Casimir bounds for spins 1 on a triangulated polyhedron with 11 vertices

All 11 sites have spin s = 1. H = Σ J Sᵢ·Sⱼ over 27 bonds:
J = 1 on the path 1–2–…–11, 1–4, 1–6, 2–4, 2–6, 2–7, 2–11, 3–9, 3–11, 4–6, 4–9, 5–8, 5–9, 6–8, 7–11, 8–10, 8–11, 9–11
Bound E₀, the lowest of its 177,147 energies, by splitting H into solvable pieces.

Bounds are rounded outwards (lower ones down, upper ones up). Gaps, the slack and its shares come from the printed numbers.

If H is a sum of pieces, E₀ is at least the sum of their lowest eigenvalues. S(A) sums the spins on the sites A, so S(A)² = Σ s(s+1) + 2Σ Sᵢ·Sⱼ. Two such spins of sizes a and b, coupled to c (written a ⊗ b → c), have S(A)·S(B) = [c(c+1) − a(a+1) − b(b+1)]/2. Images are under the 12 symmetries generated by (3 7)(4 6)(8 9), (2 4)(5 7)(9 11) and (1 10)(2 9)(4 11)(5 7)(6 8).

Minimizing each bond, E₀ ≥ −27×1×(1 + 1) = −54. That would need S₂·S(1,3,4,6,7,11) = −6×2 = −12, below its minimum −7.

A star is a site with some of its neighbours. A linear program shares the couplings among stars:
  0.5 S₂·S(1,3,4,6,7,11) ≥ −0.5×1×(6 + 1) = −3.5 [6 images]
  0.5 S₃·S(2,4,9,11) ≥ −0.5×1×(4 + 1) = −2.5; likewise S₅·S(4,6,8,9) and S₇·S(2,6,8,11)
  0.5 S₁·S(2,4,6) ≥ −0.5×1×(3 + 1) = −2; likewise S₁₀·S(8,9,11)
Pairs in several pieces get their full J: 2×0.5 = 1 on 1–2, 2–3, 2–4, 2–11 (and pairs equivalent by symmetry). So E₀ ≥ −6×3.5 − 3×2.5 − 2×2 = −32.5. No weights do better: ⟨Sᵢ·Sⱼ⟩ = −4/3 on 1–2; −1.25 on 2–3; −1 on 2–4; −7/6 on 2–11 (and images) obeys all such inequalities at this energy. But it makes S(1,2,4,6)² = 8 + 2×(−3×4/3 − 3×1) = −6, below its minimum 0.

Adding triangles and tetrahedra:
  0.5 S₃·S(2,4,9,11) ≥ −0.5×1×(4 + 1) = −2.5; likewise S₅·S(4,6,8,9) and S₇·S(2,6,8,11)
  0.5 S(1,2,4,6)² ≥ 0; likewise S(8,9,10,11)²
  0.25 S(2,3,11)² ≥ 0; likewise S(2,7,11)², S(3,4,9)², S(4,5,9)², S(5,6,8)² and S(6,7,8)²
Pairs in several pieces get their full J: 2×0.5 = 1 on 2–3, 2–11 (and pairs equivalent by symmetry). Subtract the squares' s(s+1) terms, 8.5×2 = 17. So E₀ ≥ −3×2.5 − 17 = −24.5. Bicliques such as S(2,4)·S(1,3,6) gain nothing.

S(A)², S(B)² and S(A)·S(B) commute, so mixed pieces are solvable too, bonded or not:
  0.276 S₂·S(1,3,4,6,7,11) + 0.046 S(1,3,4,6,7,11)² is least at 1 ⊗ 3 → 2: 0.276×(−4) + 0.046×12 = −0.552 [6 images]
  −0.092 S(2,3,11)·S(5,6,8) + 0.035 S(2,3,11)² + 0.035 S(5,6,8)² is least at 0 ⊗ 0 → 0: −0.092×0 + 0.035×0 + 0.035×0 = 0 [3 images]
  −0.046 S(2,4)·S(8,9,10,11) + 0.007 S(2,4)² + 0.025 S(8,9,10,11)² is least at 2 ⊗ 1 → 3: −0.046×2 + 0.007×6 + 0.025×2 = 0 [6 images]
  0.276 S₃·S(2,4,9,11) + 0.046 S(2,4,9,11)² is least at 1 ⊗ 3 → 2: 0.276×(−4) + 0.046×12 = −0.552 [3 images]
  0.39 S₁·S(2,4,6) + 0.096 S(2,4,6)² is least at 1 ⊗ 2 → 1: 0.39×(−3) + 0.096×6 = −0.594 [2 images]
  0.194 S(2,11)·S(3,7) + 0.154 S(2,11)² − 0.046 S(3,7)² is least at 1 ⊗ 2 → 1: 0.194×(−3) + 0.154×2 − 0.046×6 = −0.55 [3 images]
  −0.184 S₁·S₃ ≥ −0.184×1×1 = −0.184; likewise S₁·S₅, S₁·S₇, S₃·S₁₀, S₅·S₁₀ and S₇·S₁₀
Pairs in several pieces get their full J: 0.39 + 0.276 + 2×0.092 + 3×0.05 = 1 on 1–2; 2×0.092 − 0.184 = 0 on 1–3; 0.092 − 2×0.046 = 0 on 1–8; 2×0.276 + 0.194 + 2×0.092 + 0.07 = 1 on 2–3; 2×0.276 + 0.192 + 2×0.092 + 3×0.05 + 0.014 − 0.092 = 1 on 2–4; 2×0.092 − 2×0.092 = 0 on 2–5, 3–5; 3×0.092 − 4×0.046 − 0.092 = 0 on 2–8; 0.308 + 2×0.276 + 2×0.092 + 2×0.07 − 4×0.046 = 1 on 2–11 (and pairs equivalent by symmetry). Subtract the squares' s(s+1) terms, 4.746×2 = 9.492. So E₀ ≥ −6×0.552 − 3×0.552 − 2×0.594 − 3×0.55 − 6×0.184 − 9.492 = −18.402.

Any state's mean energy bounds E₀ from above. A collinear state with 2, 4, 8, 9 down frustrates 1–6, 2–4, 3–11, 4–9, 5–6, 6–7, 7–11, 8–9, 10–11 and gives −18×1 + 9×1 = −9. In a coupled state Sᵢ acts as gᵢS(A) (projection theorem), with g = 1 at first. Joining A to B adds the energy K times the product S(A)·S(B), where K = Σ J gᵢgⱼ over the bonds between them:
  Align S(1,3,7) to 3: g = 1/3.
  Align S(4,8) to 2: g = 1/2.
  Align S(6,9) to 2: g = 1/2.
  S(1,3,7) with S₂, 3 ⊗ 1 → 2: product (6 − 12 − 2)/2 = −4, K = 3×1×(1/3) = 1, energy −4; g scales by (12 − 4)/6 = 4/3 and −1/3.
  S(4,8) with S(6,9), 2 ⊗ 2 → 2: product (6 − 6 − 6)/2 = −3, K = 4×1×(1/2)×(1/2) = 1, energy −3; g scales by 1/2 and 1/2.
  S(1,2,3,7) with S₁₀, 2 ⊗ 1 → 3: product (12 − 6 − 2)/2 = 2, K = 0, energy 0; g scales by (6 + 2)/12 = 2/3 and 1/3.
  S(1,2,3,7,10) with S₁₁, 3 ⊗ 1 → 2: product (6 − 12 − 2)/2 = −4, K = 1×(−2/9) + 2×1×(8/27) + 1×(1/3) = 19/27, energy −76/27; g scales by (12 − 4)/6 = 4/3 and −1/3.
  S(1,2,3,7,10,11) with S₅, 2 ⊗ 1 → 3: product (12 − 6 − 2)/2 = 2, K = 0, energy 0; g scales by (6 + 2)/12 = 2/3 and 1/3.
  S(1,2,3,5,7,10,11) with S(4,6,8,9), 3 ⊗ 2 → 1: product (2 − 12 − 6)/2 = −8, K = 6×1×(1/4)×(64/243) + 2×1×(−16/81)×(1/4) + 4×1×(1/4)×(1/3) + 2×1×(1/4)×(8/27) + 2×1×(−2/9)×(1/4) = 2/3, energy −16/3.
So E₀ ≤ −4 − 3 − 76/27 − 16/3 = −409/27, with S = 1.

method | certified E₀ | relative gap to −15.998
27 bonds | ≥ −54.000 | 238%
+ 383 stars | ≥ −32.500 | 103%
+ 22 triangles and tetrahedra | ≥ −24.500 | 53%
+ 48 bicliques | ≥ −24.500 | 53%
29 pieces as above | ≥ −18.402 | 15%
best mixed pieces found on pairs, ≤ 6 connected sites, stars or bicliques (<0.1 s) | ≥ −18.216 | 14%
SDP, ⟨O†O⟩ ≥ 0 for O linear in the spins (10 moments, <0.1 s) | ≥ −22.801 | 43%
SDP, O quadratic (181 moments, 0.2 s) | ≥ −16.784 | 4.9%
collinear | ≤ −9.000 | 44%
coupled | ≤ −15.148 | 5.3%
matrix-product state (80 multiplets kept, S = 1, 2 s) | ≤ −15.998 | 0

Uncertified ⟨Sᵢ·Sⱼ⟩, averaged over images, in the matrix-product state (coupled state in brackets): −0.881 (−0.818) on 1–2, −0.830 (−0.818) on 2–3, 0.007 (0.030) on 2–4, −0.264 (−0.204) on 2–11. The last split's slack, −15.998 + 18.402 = 2.404, divides among its pieces by how far their means in that state (from unrounded correlations) exceed their minima:
piece | mean | minimum | share with images
0.194 S(2,11)·S(3,7) + 0.154 S(2,11)² − 0.046 S(3,7)² | −0.366 | −0.55 | 23%
0.276 S₂·S(1,3,4,6,7,11) + 0.046 S(1,3,4,6,7,11)² | −0.479 | −0.552 | 18%
−0.092 S(2,3,11)·S(5,6,8) + 0.035 S(2,3,11)² + 0.035 S(5,6,8)² | 0.135 | 0 | 17%
−0.046 S(2,4)·S(8,9,10,11) + 0.007 S(2,4)² + 0.025 S(8,9,10,11)² | 0.063 | 0 | 16%
0.39 S₁·S(2,4,6) + 0.096 S(2,4,6)² | −0.45 | −0.594 | 12%
−0.184 S₁·S₃ | −0.155 | −0.184 | 7%
0.276 S₃·S(2,4,9,11) + 0.046 S(2,4,9,11)² | −0.495 | −0.552 | 7%